The magnetization curve of a spin-(1, ½, ½, ½) Heisenberg strip with four sites and two triangles per cell

Each cell n ∈ ℤ has spins aₙ, bₙ, cₙ and dₙ of lengths 1, ½, ½ and ½ (ħ = 1), and

H = H₀ − h Sᶻ_total, with H₀ = Σₙ [aₙ·bₙ + aₙ·cₙ + aₙ·dₙ + dₙ·aₙ₊₁ + 0.5 bₙ·cₙ + dₙ·dₙ₊₁].

Bound M, the ground state's Sᶻ per cell, for h ≥ 0.

Bounds on energies, M and h are rounded outwards (lower ones down, upper ones up). Widths come from the printed bounds.

Let e(h) be the ground-state energy per cell. At h = 1.2, the translates of

K = a₂·b₂ + a₂·c₂ + a₂·d₂ + 0.5 d₁·a₂ + 0.5 d₂·a₃ + 0.5 b₂·c₂ + d₁·d₂ − 1.1 aᶻ₂ − 0.1 aᶻ₃ − 1.2 bᶻ₂ − 1.2 cᶻ₂ − 0.2 dᶻ₁ − dᶻ₂

add up to H. The lowest sectors of K begin at −3.125 for total Sᶻ = −1 (30 states), −3.2524 for 0 (36), −3.202 for 1 (30) and −3.174 for 2 (17). So e(1.2) ≥ −3.253.

Below, L ≤ e comes in the same way from clusters of up to nine spins, with the best added operator that cancels between translates. These are separate certificates, which are not printed, and L(1.2) = −3.1726 improves on the bound from K. A matrix-product state with ⟨H₀⟩ ≤ ε and magnetization m (both rounded safely) gives e ≤ U = ε − hm, rounded up. Reversing all spins shows that M ≥ 0 for h > 0. A ground state at h is a trial state at h′, so (h′ − h)M ≤ U(h) − L(h′), and the best h′ on each side gives the last column. A cluster certificate proves M = 2.5 for h > 4.001.

h | ε | m | U | L | proved M
0 | −2.5639 | 0.5 | −2.5639 | −2.583 | within ±0.51
0.4 | −2.5639 | 0.5 | −2.7639 | −2.7705 | 0.452 to 0.511
0.8 | −2.5639 | 0.5 | −2.9639 | −2.9702 | 0.483 to 0.522
1.2 | −2.5639 | 0.5 | −3.1639 | −3.1726 | 0.49 to 0.78
1.6 | −2.0632 | 0.86 | −3.4392 | −3.473 | 0.66 to 1.10
2 | −1.4275 | 1.2106 | −3.8487 | −3.877 | 0.93 to 1.47
2.4 | −0.6319 | 1.5733 | −4.4078 | −4.434 | 1.32 to 1.89
2.8 | 0.2912 | 1.9272 | −5.1049 | −5.162 | 1.67 to 2.07
3.2 | 0.4963 | 2 | −5.9037 | −5.945 | 1.85 to 2.14
3.6 | 0.9991 | 2.1446 | −6.7214 | −6.759 | 1.94 to 2.26
4 | 2.37501 | 2.5 | −7.62499 | −7.62501 | 2.16 to 2.5
4.4 | 2.375 | 2.5 | −8.625 | −8.625 | 2.5

The trial energy −2.5639 − 0.5h exceeds L(0) by at most 0.0191 and L(1.2) by at most 0.0087, so 0.5 − 0.0191/h ≤ M ≤ 0.5 + 0.0087/(1.2 − h) in between. For 0.3 ≤ h ≤ 0.9, this keeps M within 0.436 to 0.529, where 1/2 is 1/5 of saturation. The trial state at h = 0 has, averaged over n, ⟨aᶻₙ⟩ = −0.466, ⟨bᶻₙ⟩ = 0.330, ⟨cᶻₙ⟩ = 0.330, ⟨dᶻₙ⟩ = 0.305, ⟨aₙ·bₙ⟩ = −0.804, ⟨aₙ·cₙ⟩ = −0.804, ⟨aₙ·dₙ⟩ = −0.619, ⟨dₙ·aₙ₊₁⟩ = −0.619, ⟨bₙ·cₙ⟩ = 0.250 and ⟨dₙ·dₙ₊₁⟩ = 0.156.

At h = 0.8, the rows 0.4 and 1.2 give (−2.7705 + 2.9639)/0.4 ≤ M ≤ (−2.9639 + 3.1726)/0.4. That interval depends on the cluster (a run of sites in the order a₁, b₁, c₁, d₁, a₂, …) as follows. The row d₁…a₃ beats the −3.253 of K on the same cluster, because K has only simple weights and no other added operator.

best of up to three clusters of each length, by the sum of both L | L(0.4) | L(1.2) | M(0.8) | width, as a part of saturation | time
d₁…d₂ | −2.88 | −3.427 | 0.20 to 1.16 | 38% | 0.1 s
d₁…a₃ | −2.808 | −3.217 | 0.38 to 0.64 | 10% | 0.3 s
c₁…a₃ | −2.799 | −3.207 | 0.41 to 0.61 | 8.0% | 0.5 s
a₁…d₂ | −2.792 | −3.196 | 0.42 to 0.59 | 6.8% | 2 s
first table (up to 9 spins) | −2.7705 | −3.1726 | 0.483 to 0.522 | 1.6% | 11 s

The rounded table can't prove an exactly flat plateau, but it limits how wide one can be. A state of magnetization M has ⟨H₀⟩ ≥ L + hM for every row of the first table. To be a ground state it must lie at or below every trial energy, which is possible only between the fields listed here for chosen values of M.

M | ⟨H₀⟩ ≥ | lowest h | highest h
1/2 | −2.5702 | 0 | (−2.0632 + 2.5702)/(0.86 − 0.5) ≤ 1.41
3/2 | −0.834 | (−0.834 + 1.4275)/(1.5 − 1.2106) ≥ 2.05 | (0.2912 + 0.834)/(1.9272 − 1.5) ≤ 2.64